The order of the low levels of FLi¹⁰⁺ at R = 0.5 bohr

Two electrons move in the continuum around fixed nuclei: F and Li are a distance R apart, where R = 0.5. In atomic units Ĥ = h₁ + h₂ + 1/r₁₂, with h = −∇²/2 − 9/r_F − 3/r_Li. Energies omit the nuclear repulsion, 27/0.5 = 54. The point group is C∞v, of whose rotations about the z axis only multiples of 45° are used to sort the states. Levels are numbered 1¹Σ⁺, 2¹Σ⁺, … in each sector. How much of their order can be proved?

Bounds are rounded outwards (lower ones down, upper ones up). Gaps come from the printed numbers.

The states of h below −3.6 are counted by the eigenvalues above 1 of its Birman–Schwinger kernel. Expanding that in 1300 Sturmians, with a bound on the rest, shows that eigenvalue number 31 is at most 0.932, so there are only 30: 10×σ + 6×π + 3×δ + φ. Gaussian orbitals |i⟩ approximate those, and 6×σ + 3×π + δ more allow for correlation. Bounds on their residuals prove h ≥ Σ eᵢ|i⟩⟨i| − 3.6(1 − P), where P projects on all 44. These are the main ones used below, with their radius about the centre of charge, their mean inverse distance from each kind of centre (which shows where they sit) and their e:

orbital | √⟨r²⟩ | ⟨1/r_F⟩ | ⟨1/r_Li⟩ | e
1σ | 0.225 | 8.97 | 2.04 | −46.566
2σ | 0.472 | 2.52 | 4.00 | −19.716
1π | 0.549 | 2.43 | 1.73 | −14.982
3σ | 0.697 | 2.40 | 1.23 | −13.657
4σ | 0.83 | 1.62 | 1.84 | −8.961
5σ | 1.1 | 1.20 | 1.48 | −8.268
2π | 0.93 | 1.34 | 1.40 | −8.138
1δ | 1.0 | 1.22 | 1.11 | −7.505
3π | 1.3 | 1.16 | 0.94 | −7.083
6σ | 1.4 | 1.13 | 0.74 | −6.577

Without repulsion a configuration has its bare energy, the sum of its e. A state with an electron outside P is only known to lie above −46.566 − 3.6 = −50.166, a ceiling on every bound from these orbitals. Bazley's projection restores part of the repulsion: by Cauchy–Schwarz, 1/r₁₂ is at least the operator that is (Q r₁₂ Q)⁻¹ on a set Q of configurations and 0 elsewhere, so that replacement lowers every level. Here Q holds all 1936 products, and the true Ĥ in the same space gives upper bounds (24 s). Each gap is relative to the level's distance below the one-electron ion at −46.560.

level | leading configuration (uncertified) | its bare energy | lower | upper | gap
1¹Σ⁺ | (1σ)² over 99% | −46.566 − 46.566 = −93.132 | −88.078 | −87.663 | 1.0%
1³Σ⁺ | 1σ 2σ over 99% | −46.566 − 19.716 = −66.282 | −64.241 | −64.214 | 0.15%
2¹Σ⁺ | 1σ 2σ 99% | −46.566 − 19.716 = −66.282 | −63.912 | −63.810 | 0.59%
1³Π | 1σ 1π 99% | −46.566 − 14.982 = −61.548 | −59.464 | −59.431 | 0.26%
1¹Π | 1σ 1π 98% | −46.566 − 14.982 = −61.548 | −59.226 | −59.140 | 0.68%
2³Σ⁺ | 1σ 3σ 99% | −46.566 − 13.657 = −60.223 | −58.395 | −58.373 | 0.19%
3¹Σ⁺ | 1σ 3σ 98% | −46.566 − 13.657 = −60.223 | −58.123 | −58.039 | 0.73%
3³Σ⁺ | 1σ 4σ 96% | −46.566 − 8.961 = −55.527 | −54.109 | −54.071 | 0.51%
4¹Σ⁺ | 1σ 4σ 97% | −46.566 − 8.961 = −55.527 | −54.027 | −53.964 | 0.85%
4³Σ⁺ | 1σ 5σ 96% | −46.566 − 8.268 = −54.834 | −53.761 | −53.735 | 0.36%
5¹Σ⁺ | 1σ 5σ 98% | −46.566 − 8.268 = −54.834 | −53.715 | −53.674 | 0.58%
2³Π | 1σ 2π 98% | −46.566 − 8.138 = −54.704 | −53.466 | −53.427 | 0.57%
2¹Π | 1σ 2π 98% | −46.566 − 8.138 = −54.704 | −53.443 | −53.393 | 0.73%
1³Δ | 1σ 1δ 98% | −46.566 − 7.505 = −54.071 | −52.930 | −52.892 | 0.60%
1¹Δ | 1σ 1δ 98% | −46.566 − 7.505 = −54.071 | −52.925 | −52.885 | 0.63%
3³Π | 1σ 3π 98% | −46.566 − 7.083 = −53.649 | −52.611 | −52.585 | 0.43%
3¹Π | 1σ 3π 97% | −46.566 − 7.083 = −53.649 | −52.554 | −52.508 | 0.77%
5³Σ⁺ | 1σ 6σ 98% | −46.566 − 6.577 = −53.143 | −52.201 | −52.179 | 0.39%

The same calculation puts every other level at −52.128 or above, so exactly 5·1 + 4·2 + 5·3 + 4·6 = 52 states lie lower, counting each level's spin and spatial degeneracy. The proved order is 1¹Σ⁺ < 1³Σ⁺ < 2¹Σ⁺ < 1³Π < 1¹Π < 2³Σ⁺ < 3¹Σ⁺ < 3³Σ⁺ < 4¹Σ⁺ < 4³Σ⁺ < 5¹Σ⁺ < {2³Π, 2¹Π} < {1³Δ, 1¹Δ} < 3³Π < 3¹Π < 5³Σ⁺, with overlapping enclosures in braces.

Separate Temple–Lehmann bounds with correlated Gaussians narrow 1¹Σ⁺ to [−87.6739803, −87.6739215], 1³Σ⁺ to [−64.217427, −64.216950] and 1³Π to [−59.435286, −59.434366].

Where one configuration makes up at least half of both a triplet and a singlet of the same symmetry, the best of these enclosures test Hund's rule. The means are those of the pure configuration in each spin:

configuration | levels | ⟨r₁₂⟩ | ⟨1/r₁₂⟩ | singlet − triplet | lower level
1σ 2σ | 1³Σ⁺, 2¹Σ⁺ | 0.554, 0.523 | 2.09, 2.54 | [0.304950, 0.407427] | triplet
1σ 1π | 1³Π, 1¹Π | 0.553, 0.519 | 2.17, 2.53 | [0.208366, 0.295286] | triplet
1σ 3σ | 2³Σ⁺, 3¹Σ⁺ | 0.630, 0.613 | 1.89, 2.29 | [0.250, 0.356] | triplet
1σ 4σ | 3³Σ⁺, 4¹Σ⁺ | 0.822, 0.815 | 1.51, 1.63 | [0.044, 0.145] | triplet
1σ 5σ | 4³Σ⁺, 5¹Σ⁺ | 1.10, 1.09 | 1.11, 1.19 | [0.020, 0.087] | triplet
1σ 2π | 2³Π, 2¹Π | 0.917, 0.915 | 1.31, 1.35 | [−0.016, 0.073] | undecided
1σ 1δ | 1³Δ, 1¹Δ | 0.965, 0.965 | 1.21, 1.22 | [−0.033, 0.045] | undecided
1σ 3π | 3³Π, 3¹Π | 1.17, 1.17 | 1.09, 1.18 | [0.031, 0.103] | triplet